Blume–Capel model on the lattice of corner-sharing octahedra, with J₁, J₂ and D

The infinite lattice of corner-sharing octahedra consists of the integer points (x, y, z) with exactly one odd coordinate, with metric R² = x² + y² + z². Each site has a spin S = 0 or ±1, and H = Σ J SᵢSⱼ + Σ D Sᵢ², counting each pair once, with couplings labelled by symmetry class.

class | R² | example | pairs per site
1 | 2 | (1,0,0) to (0,1,0) | 4
2 | 4 | (0,1,0) to (2,1,0), ends share 2 class-1 neighbours | 2

Bound the ground-state energy per site, E₀, for (J₁, J₂, D) = (5, −1, 3), (2, 1, 1), (2, 1, 3) and (3, −2, 1).

With spatial averages Q = ⟨S²⟩ and C = ⟨SᵢSⱼ⟩, the energy per site is E = 4J₁C₁ + 2J₂C₂ + DQ. An inequality that holds in every state of a small cluster can be averaged over all the cluster's symmetry images. That makes it a linear constraint on these moments in any configuration, periodic or not. Below, a, b, c, … are the values on a cluster's sites, in order, and brackets give the classes of their pairs. Each step adds a constraint that the last optimum violates, and minimizes E again. The steps were picked from a wider search, with the final certificate known.

For (5, −1, 3), E = 3Q + 20C₁ − 2C₂. Term by term, E ≥ −22 at the moments (Q, C₁, C₂) = (0, −1, 1).
On the pair a (0,1,0), b (2,1,0) [in class 2], the integer N = a−b has ⟨N⟩ = 0 and ⟨N²⟩ = 2Q − 2C₂, so N(N−1) ≥ 0 gives L₁ = Q − C₂ ≥ 0. It was −1 at the last optimum; now linear programming gives E ≥ −20 at (0, −1, 0).
On (1,0,0), (0,1,0) [in class 1], a² + b² + 2ab ≥ 0 in all 3² states, so L₂ = Q + C₁ ≥ 0. It was −1; now E ≥ −19 at (1, −1, 1).
On the equilateral triangle a (1,0,0), b (0,1,0), c (0,0,1) [all pairs in class 1], ab + ac + bc ≥ −1 in all 3³ states, so L₃ = 1 + 3C₁ ≥ 0. It was −2; now E ≥ −19/3 at (1/3, −1/3, 1/3).
On the sites of L₃, a² + b² + c² + 2ab + 2ac + 2bc ≥ 0 in all 3³ states, so L₄ = Q + 2C₁ ≥ 0. It was −1/3; now E ≥ −6 at (2/3, −1/3, 2/3).
The certificate is E + 6 = 2L₁ + 6L₃ + L₄, in which no term is negative. From above, a search of periodic cells suggests S = −1 at (0,0,1); S = +1 at (0,1,0); otherwise S = 0, with periods (2,0,0), (0,2,0), (0,0,2) (3-site cell). Per cell SᵢSⱼ sums to −4 over 12 and 4 over 6 pairs, which matches the optimum, so E₀ = −6.
Relative to the ordering energy (a uniformly random configuration’s energy minus this one’s), 2 + 6 = 8, the gap went 200%, 175%, 163%, 4.2%, 0, and dropping one constraint reopens it to 8.3% (L₁), 38% (L₃) or 4.2% (L₄). For general couplings the multipliers are −2J₂ on L₁, (4J₁ − 4J₂ − 2D)/3 on L₃ and 2J₂ + D on L₄. Varying D alone, the proof holds for 2 ≤ D ≤ 12. Below 2 the structure is beaten by S = +1 where x ≡ 1 mod 2; otherwise S = −1 (3-site cell), with moments (1, −1/3, 1). Above 12 it is beaten by S = 0 everywhere, with moments (0, 0, 0).

For (2, 1, 1), E = Q + 8C₁ + 2C₂. With L₁ to L₄, E ≥ −4 at (2/3, −1/3, −1).
On (1,0,0), (0,1,0), (2,1,0) [ab, ac in class 1; bc in 2], ab + ac + bc ≥ −1 in all 3³ states, so L₅ = 1 + 2C₁ + C₂ ≥ 0. It was −2/3; now E ≥ −8/3 at (2/3, −1/3, −1/3).
On the square a (1,0,0), b (0,1,0), c (2,1,0), d (1,2,0), add these lines, whose means follow the arrows:
  a² + b² + c² + d² → 4Q
  2(ab + ac + bd + cd) → 8C₁
  2(ad + bc) → 4C₂
Over 3⁴ states the least sum is 0, so L₆ = Q + 2C₁ + C₂ ≥ 0. It was −1/3; now E ≥ −7/3 at (1, −1/3, −1/3).
The certificate is E + 7/3 = (4/3)L₃ + 2L₆ + (1 − Q). Take S = −1 at (0,0,−1), (0,1,0), (0,3,0), (0,0,1), (1,0,2), (1,2,2); otherwise S = +1, with periods (2,2,0), (2,−2,0), (2,0,4) (12-site cell). Per cell SᵢSⱼ sums to −16 over 48 and −8 over 24 pairs, which matches the optimum, so E₀ = −7/3.
Relative to the ordering energy, 2/3 + 7/3 = 3, the gap went 56%, 11%, 0, and dropping one constraint reopens it to 22% (L₃) or 11% (L₆). The simpler choice of S = −1 where 2x + z ≡ 0 mod 4; S = +1 for 2; otherwise S = 0 (6-site cell) has moments (2/3, −1/3, 0), so the certificate's nonzero term is 1 − Q = 1/3, and it lies 1/3 above the lower bound.

For (2, 1, 3), E = 3Q + 8C₁ + 2C₂. With L₁ to L₆, E ≥ −2/3 at (2/3, −1/3, 0).
The certificate is E + 2/3 = (2/3)L₃ + L₄ + 2L₆. Take S = −1 where 2x + z ≡ 0 mod 4; S = +1 for 2; otherwise S = 0 (6-site cell). Per cell SᵢSⱼ sums to −8 over 24 and 0 over 12 pairs, which matches the optimum, so E₀ = −2/3.
Relative to the ordering energy, 2 + 2/3 = 8/3, dropping one constraint reopens the gap to 13% (L₃), 13% (L₄) or 50% (L₆). As C₂ = −L₄ + L₆, any configuration within ε of E₀ has −ε ≤ C₂ ≤ (1/2)ε.

For (3, −2, 1), E = Q + 12C₁ − 4C₂. With L₁ to L₆, E ≥ −7 at (1, −1/3, 1).
The certificate is E + 7 = L₁ + 4L₃ + 3(1 − C₂). Take S = +1 where x ≡ 1 mod 2; otherwise S = −1 (3-site cell). Per cell SᵢSⱼ sums to −4 over 12 and 6 over 6 pairs, which matches the optimum, so E₀ = −7.
Relative to the ordering energy, 2/3 + 7 = 23/3, dropping one constraint reopens the gap to 4.3% (L₁) or 26% (L₃). For general couplings the multipliers are D on L₁, 4J₁/3 on L₃ and −2J₂ − D on (1 − C₂). Varying J₂ alone, the proof holds for J₂ ≤ −1/2. Above −1/2 the structure is beaten by S = −1 at (0,0,1); S = +1 at (0,1,0); otherwise S = 0, with periods (2,0,0), (0,2,0), (0,0,2) (3-site cell), with moments (2/3, −1/3, 2/3).

The searches whose results were kept took 0.05 s, with candidate clusters and inequalities already listed.